Closed-form bounds for a C₂₀H₁₄ hydrocarbon with four hexagons in the Hubbard model

The molecule is C₂₀H₁₄, with the SMILES C=C1C=CC=C2C1=CC=C1C(=C)C=C3C=CC=CC3=C12. Its 20 carbons, numbered in that order, have one π orbital each, and the 23 bonds are 1–2–…–12, 13–14–…–20, 2–7, 6–20, 10–20, 11–13 and 14–19. The Hamiltonian is H = −t Σ hᵢⱼ + U Σ nᵢ↑nᵢ↓, where hᵢⱼ = Σσ (c†ᵢσ cⱼσ + h.c.) hops along a bond. Here t = 1 and U = 2.4, so energies are in units of t.

We bracket E₀, the lowest energy of this finite lattice model with 20 π electrons, from the bond graph and its spectrum. Working figures are rounded, while bounds come from interval arithmetic.

Bounds are rounded outwards (lower ones down, upper ones up), and working figures to the nearest. Gaps and percentages come from the printed bounds, and a percentage after “at least” is rounded down.

The graph is bipartite, with the 10 atoms 1, 3, 5, 7, 9, 11, 14, 16, 18 and 20 on one sublattice and 10 on the other, so by Lieb's theorem the ground state has spin 0. Its adjacency matrix A has no zero eigenvalues, and the eigenvalues are ±x, where y = x² solves y¹⁰ − 23y⁹ + 219y⁸ − … + 1 = 0. So x = 2.5393, 2.1922, 1.8660, 1.5502, 1.4391, 1.1721, 1.1100, 0.8516, 0.6750 and 0.0577. Dropping the repulsion gives E₀ ≥ −2Σx ≥ −26.907.

Langer and Mattis's bound splits H − 12 by spin, into two copies of Tσ + 0.6Σsᵢ(nᵢσ − ½), where Tσ is one spin's hopping and sᵢ = 2nᵢ,−σ − 1 = ±1 is conserved. With s the diagonal matrix of those signs, each is at least −½tr√(A² + 0.36 − 0.6(As + sA)). Changing sign on one sublattice reverses only the last term, so by concavity it can be dropped:
E₀ ≥ 12 − tr√(A² + 0.36) ≈ 12 − 2(2.6092 + 2.2728 + 1.9601 + 1.6623 + 1.5592 + 1.3167 + 1.2618 + 1.0417 + 0.9031 + 0.6028) = −18.3794, and the certified bound is E₀ ≥ −18.380.

Counting closed walks avoids the eigenvalues. From tr A² = 46, Jensen's inequality gives E₀ ≥ 12 − 20√(23/10 + 0.36) ≥ −20.620. The graph has 23 bonds, 34 two-bond paths, 50 three-bond paths, eight three-armed stars and four 6-cycles, so tr A⁴ = 2×23 + 4×34 = 182 and tr A⁶ = 2×23 + 12×34 + 6×50 + 12×8 + 12×4 = 898. The Gauss rule with these moments of y = x² has nodes at the roots of 127y² − 799y + 682, 1.0184 and 5.2729, with weights 13.9754 and 6.0246. It can only overestimate √(y + 0.36), whose fourth derivative is negative, so E₀ ≥ −18.707, which recovers 85% of the 2.240 that Jensen lost.

For upper bounds, let the two spins fill the negative levels of −A with opposite staggered potentials ±Δ. At Δ = 0.5, with ω = √(x² + Δ²), each eigenvalue ±x contributes −x²/ω to the hopping energy and Δ/ω to the total staggered moment.

x | eigenvalues | ω | x²/ω | Δ/ω
2.5393 | 2 | 2.588 | 2.492 | 0.193
2.1922 | 2 | 2.248 | 2.138 | 0.222
1.8660 | 2 | 1.932 | 1.802 | 0.259
1.5502 | 2 | 1.629 | 1.475 | 0.307
1.4391 | 2 | 1.523 | 1.360 | 0.328
1.1721 | 2 | 1.274 | 1.078 | 0.392
1.1100 | 2 | 1.217 | 1.012 | 0.411
0.8516 | 2 | 0.988 | 0.734 | 0.506
0.6750 | 2 | 0.840 | 0.542 | 0.595
0.0577 | 2 | 0.503 | 0.007 | 0.994

The hopping energy is −25.280, and the moment per atom is m = 0.4207. Each atom's double occupancy is (1 − mᵢ²)/4, and uneven moments only lower the total, so this spin-density wave's repulsion is at most 12(1 − m²) ≈ 9.876, and E₀ ≤ −15.403. A self-consistent unrestricted determinant reaches −15.557, with |n↑ − n↓| = 0.75 (1, 12), 0.51 (13), 0.44 (3), 0.43 (5), 0.38 (9), 0.37 (8, 15), 0.36 (4), 0.35 (18), 0.34 (17), 0.33 (2, 11, 16), 0.31 (20), 0.30 (7), 0.29 (10), 0.28 (19), 0.27 (6) and 0.26 (14) on the atoms in brackets.

The free determinant Φ can also be mixed with Σ(nᵢ↑ − ½)(nᵢ↓ − ½)Φ. Φ's bond orders pᵢⱼ = (sign A)ᵢⱼ run from 0.405 on 10–11 to 0.731 on 15–16. Before rounding, they have Σp⁴ = 3.2249 over all pairs and Σp³ = 4.9375 over bonds. By Wick's theorem the new state has norm² v = (20 + 2×3.2249)/16 = 1.6531, and lies (26.9064 + 2×4.9375)/(4v) = 5.5625 above Φ. This two-state mixture has about −14.9064 + 2.78125 − √(2.78125² + 5.76v), and gives E₀ ≤ −16.279.

With the two-state mixture, −18.380 ≤ E₀ ≤ −16.279, a gap of 13% of that state's binding energy from separate atoms. A matrix-product state of bond dimension 200 reaches −17.065, so at least 37% of that gap is on the upper side. Redoing the closed-form constructions at other U, with Δ retuned (to 0, the free determinant, for U ≤ 0.5), gives:

U | E₀ ≥ | ≤ spin-density wave | ≤ two-state mixture | gap to the best of these
0.5 | −24.678 | −24.406 | −24.479 | 0.81%
1 | −22.744 | −21.911 | −22.189 | 2.5%
2 | −19.487 | −17.130 | −17.913 | 8.8%
4 | −14.819 | −10.502 | −9.971 | 41%
8 | −9.641 | −5.608 | 5.220 | 72%
16 | −5.440 | −2.856 | 35.116 | 90%